8 + 6 unequal charges on the sphere S² with the Riesz repulsion 1/r²

14 classical particles lie on the unit sphere in ℝ³: 8 of kind A with charge q = 1 and 6 of kind B with charge q = 6. A pair at chord distance r has the energy qq′ times 1/r². Enclose the lowest total energy E₀.

Bounds are rounded outwards (lower ones down, upper ones up). Unless stated otherwise, gaps come from the printed bounds.

With t = x·y = 1 − r²/2, two unit charges have f(t) = 1/(2 − 2t). The zonal polynomials of S² are P₁ = t, P₂ = (3t² − 1)/2, P₃ = (5t³ − 3t)/2, P₄ = (35t⁴ − 30t² + 3)/8, … By the addition theorem, Σ_ij z_i z_j P_k(t_ij) ≥ 0 for any weights z.

First take z = q. Then any h = Σ c_k P_k ≤ f with c₁, c₂, … ≥ 0 gives E₀ ≥ [1936c₀ − 224h(1)]/2, as Σq = 44 and Σq² = 224. That is the Delsarte–Yudin problem for M = 121/14 ≈ 8.643 equal particles. If their low multipoles vanished, a particle's partners would have Σ t^j = M⟨t^j⟩ − 1, with the uniform average ⟨t^j⟩, that is −1, 1.881, −1, 0.7286, … The best h of degree m touches f at the nodes t of their Gauss or Radau rule, with weights w, and proves 112 Σ w f. The table uses the unrounded t and w.
m | t (w) | f(t) | lower bound
1 | −0.131 (7.64) | 0.4421 | 378.4
2 | −1 (1.78), 0.133 (5.87) | 0.2500, 0.5764 | 428.4
3 | −0.701 (3.16), 0.271 (4.49) | 0.2939, 0.6854 | 448.3

A single h touches f at the same t for all pairs, whatever their charges. Instead give pairs of the kinds a and b their own h_ab = c_ab + Σ G_k[a, b] P_k ≤ f. If the matrices G_k are positive semidefinite, each multipole term T_k = ½ Σ_ij q_i q_j G_k[a_i, a_j] P_k(t_ij) is nonnegative, and E is a constant plus Σ_pairs qq′(f − h_ab) + Σ T_k. A certificate of degree 4, checked in interval arithmetic, is
h_AA = 0.8225 + 1.325 P₁ + 1.226 P₂ + 0.967 P₃ + 0.492 P₄
h_AB = 0.7774 + 0.96 P₁ + 0.674 P₂ + 0.336 P₃ + 0.093 P₄
h_BB = 0.6776 + 0.696 P₁ + 0.371 P₂ + 0.121 P₃ + 0.018 P₄
The G_k pass an exact positivity test, with determinants 0.00060, 0.00057, 0.0041, 0.00021. The constant is qq′c_ab for each pair, less ½q² Σ_k G_k[a, a] for each particle:
E₀ ≥ 28 × 0.8225 + 288 × 0.7774 + 540 × 0.6776 − 4 × 4.01 − 108 × 1.206 = 466.5372.

Semidefinite programs give the best certificates. The middle columns are the dual optimum's nearest shell with at least 0.05 partners, as t (partners), and are uncertified.
degree | A around A | A around B | B around B | lower bound | seconds
1 | 0.065 (7) | −0.051 (8) | −0.183 (5) | 380.2 | 0.08
2 | 0.413 (4.25) | 0.251 (6.39) | 0.045 (3.83) | 433.4 | 0.1
4 | 0.738 (2.69) | 0.481 (3.96) | 0.121 (3.38) | 466.74 | 0.2
5 | 0.765 (1.83) | 0.5 (4.1) | 0.112 (3.3) | 468.63 | 0.2
6 | 0.77 (1.12) | 0.517 (4.25) | 0.13 (2.9) | 470.05 | 0.2
10 | 0.755 (0.96) | 0.532 (4.13) | 0.16 (2.43) | 471.23 | 0.5
18 | 0.754 (0.96) | 0.533 (4.12) | 0.159 (2.44) | 471.24 | 1.0

The best of 800 numerical descents (point group C1) has its nearest pairs in these ranges (up to four in a row).
pairs | t (partners) | energy of all such pairs
A around A | 0.81 to 0.72 (1.25), 0.48 (0.25), 0.2 to 0.07 (1), −0.03 to −0.07 (0.5) | 20.85
A around B | 0.6 to 0.43 (3.67), 0.34 (0.17), 0.01 to −0.04 (0.5), −0.13 to −0.23 (0.83) | 200.64
B around B | 0.2 to 0.07 (2.67), −0.24 to −0.28 (0.67), −0.43 to −0.44 (0.67), −0.84 (0.33) | 251.05
So 471.24 ≤ E₀ ≤ 472.54. Relative to the upper bound, the gap is 5.1% with a single h of degree 3, and with matrices 20% at degree 1, 8.3% at 2, 1.2% at 4, 0.83% at 5, 0.53% at 6, 0.28% at 10 and 0.28% at 18.

From unrounded values, the last gap comes from f − h on AB pairs (22%), T₂ (10%), T₄ (10%), f − h on BB pairs (9%) and other terms, each no larger (49% in all). In the degree-18 certificate, the top eigenvectors of G₁, G₂, …, times the charges, weight a B 4.01, 2.99, 1.93, 0.85, −0.18, −1.05, −1.62, −1.54 times as much as an A, against the charge ratio 6.